Order of two Bloch levels at k = (0, 1) in a centred rectangular lattice with plane group c2mm

A particle in the infinite continuum has H = −∇² + V, with

V = −C₁ − 0.6 C₂
C₁ = cos x cos y
C₂ = cos 2x

The coordinates are the phases bᵢ·r of the conventional cell's reciprocal basis, so ∇² = ∂x² + 0.5∂y², with energies in units of ħ²b₁²/2m. Reciprocal vectors G = (h, j) have integer entries with h + j even, and |G|² = h² + 0.5j².

At Bloch vector k = (0, 1), sector A is even under (x, y) → (−x, y) and (−x, −y). Sector B is even under (−x, y), and odd under (x, −y). Bound their lowest levels, E_A and E_B, and Δ = E_B − E_A.

Bounds are rounded outwards (lower ones down, upper ones up). Percentages, and bounds on Δ for this V, come from the printed numbers.

Term by term, V ≥ v = −(1×1 + 0.6×1) = −1.6.

Sector A has symmetrized waves of kinetic energy 0.5, 1, 3, …, of which five are needed.

function | kinetic energy t | mean square
f₁ = cos y | 0.5 | 1/2
f₂ = cos x | 1 | 1/2
f₃ = cos x cos 2y | 3 | 1/4
f₄ = cos 2x cos y | 4.5 | 1/4
f₅ = cos 3x | 9 | 1/2

C₁f₁ = (1/2) f₂ + (1/2) f₃
C₂f₁ = f₄
Vf₁ = −0.5 f₂ − 0.5 f₃ − 0.6 f₄
C₁f₂ = (1/2) f₁ + (1/2) f₄
C₂f₂ = (1/2) f₂ + (1/2) f₅
Vf₂ = −0.5 f₁ − 0.3 f₂ − 0.5 f₄ − 0.3 f₅

So f₁ has energy θ = 0.5, and squared couplings (after normalization) w₂ = 0.5² = 0.25, w₃ = 0.5²/2 = 0.125 and w₄ = 0.6²/2 = 0.18. Orthogonal to f₁ and f₂, H ≥ t + v ≥ 3 − 1.6 = 1.4. So E = −0.08 is a lower bound if the Schur complement of H − E on f₁ and f₂ is nonnegative. Each other function lowers that by at most the product of its couplings over t + v − E, which leaves 1/2 × [[a, b], [b, c]], with
a = 0.58 − 0.125/1.48 − 0.18/2.98 ≥ 0.435
c = 0.78 − 0.125/2.98 − 0.09/7.48 ≥ 0.726
|b| = |−0.5 − 0.15/2.98| ≤ 0.551
As a > 0 and ac ≥ b², E_A ≥ −0.08. From above, f₁ + u f₂ has energy (0.5 − u + 0.7 u²)/(1 + u²), and u = 0.82 gives E_A ≤ 0.10.

Sector B starts at t = 0.5, 3, 4.5, …, of which six are needed.

function | t | mean square
g₁ = sin y | 0.5 | 1/2
g₂ = cos x sin 2y | 3 | 1/4
g₃ = cos 2x sin y | 4.5 | 1/4
g₄ = sin 3y | 4.5 | 1/2
g₅ = cos 2x sin 3y | 8.5 | 1/4
g₆ = cos 3x sin 2y | 11 | 1/4

C₁g₁ = (1/2) g₂
C₂g₁ = g₃
Vg₁ = −0.5 g₂ − 0.6 g₃
C₁g₂ = (1/4) g₁ + (1/4) g₃ + (1/4) g₄ + (1/4) g₅
C₂g₂ = (1/2) g₂ + (1/2) g₆
Vg₂ = −0.25 g₁ − 0.3 g₂ − 0.25 g₃ − 0.25 g₄ − 0.25 g₅ − 0.3 g₆

Here θ = 0.5, and w₂ = 0.5²/2 = 0.125 and w₃ = 0.6²/2 = 0.18. Keeping g₁ and g₂, with E = 0.359 below 4.5 − 1.6:
a = 0.141 − 0.18/2.541 ≥ 0.0701
c = 1.1705 − 0.09375/2.541 − 0.03125/6.541 − 0.045/9.041 ≥ 1.1238
|b| = |−0.25 − 0.075/2.541| ≤ 0.2796
As a > 0 and ac ≥ b², E_B ≥ 0.359. From above, g₁ + u g₂ has energy (0.5 − 0.5 u + 1.35 u²)/(1 + 0.5 u²), and u = 0.22 gives E_B ≤ 0.445.

So far 0.259 ≤ Δ ≤ 0.525, which already puts A lower. Now let P project on a sector's n functions of least kinetic energy, listed above or not. Ritz's upper bound ignores the rest. Schur's lower bound keeps the couplings to them, but lowers V to −1.6 among them. Aronszajn's lowers W = V + 1.6 ≥ 0 to WP(PWP)⁻¹PW, and also bounds the second level, which Temple's inequality needs.

sector | n | Ritz (upper) | Schur | Aronszajn | Temple | (upper − best lower)/splitting | time
A | 1 | 0.50 | −0.81 | −0.67 | −56.99 | 285% | 3 ms
A | 3 | 0.07 | −0.06 | −0.05 | −0.31 | 29% | 2 ms
A | 8 | −0.01853 | −0.01918 | −0.01915 | −0.02482 | 0.15% | 2 ms
A | 19 | −0.01910067 | −0.01910071 | −0.01910071 | −0.01910170 | 9.7×10⁻⁶% | 3 ms
B | 1 | 0.50 | 0.31 | 0.33 | 0.21 | 41% | 3 ms
B | 4 | 0.3926 | 0.3914 | 0.3914 | 0.3883 | 0.29% | 3 ms
B | 10 | 0.3915953 | 0.3915939 | 0.3915939 | 0.3915839 | 0.00034% | 3 ms

Hence 0.41069457 ≤ Δ ≤ 0.41069601, and A is lower. Among all the levels at this k (uncertified), E_A is band 1 and E_B is band 2.

First-order perturbation theory gives Δ = 0, missing the splitting. Second order gives 0.5 − 0.25/0.5 − 0.125/2.5 − 0.18/4 ≈ −0.095 for A, which is provably too low, by about 18% of |Δ|. For B it gives 0.5 − 0.125/2.5 − 0.18/4 ≈ 0.405, which is provably too high, by about 3.3% of |Δ|.

With λV in place of V, the two unrounded second-order sums predict Δ ≈ 0.5 λ².

λ | predicted | certified Δ
−1 | 0.500 | [0.204, 0.205]
0.25 | 0.0313 | [0.0349, 0.0350]
0.5 | 0.125 | [0.133, 0.134]
1 | 0.500 | [0.410, 0.411]
2 | 2.00 | [0.956, 0.957]
4 | 8.00 | [1.70, 1.71]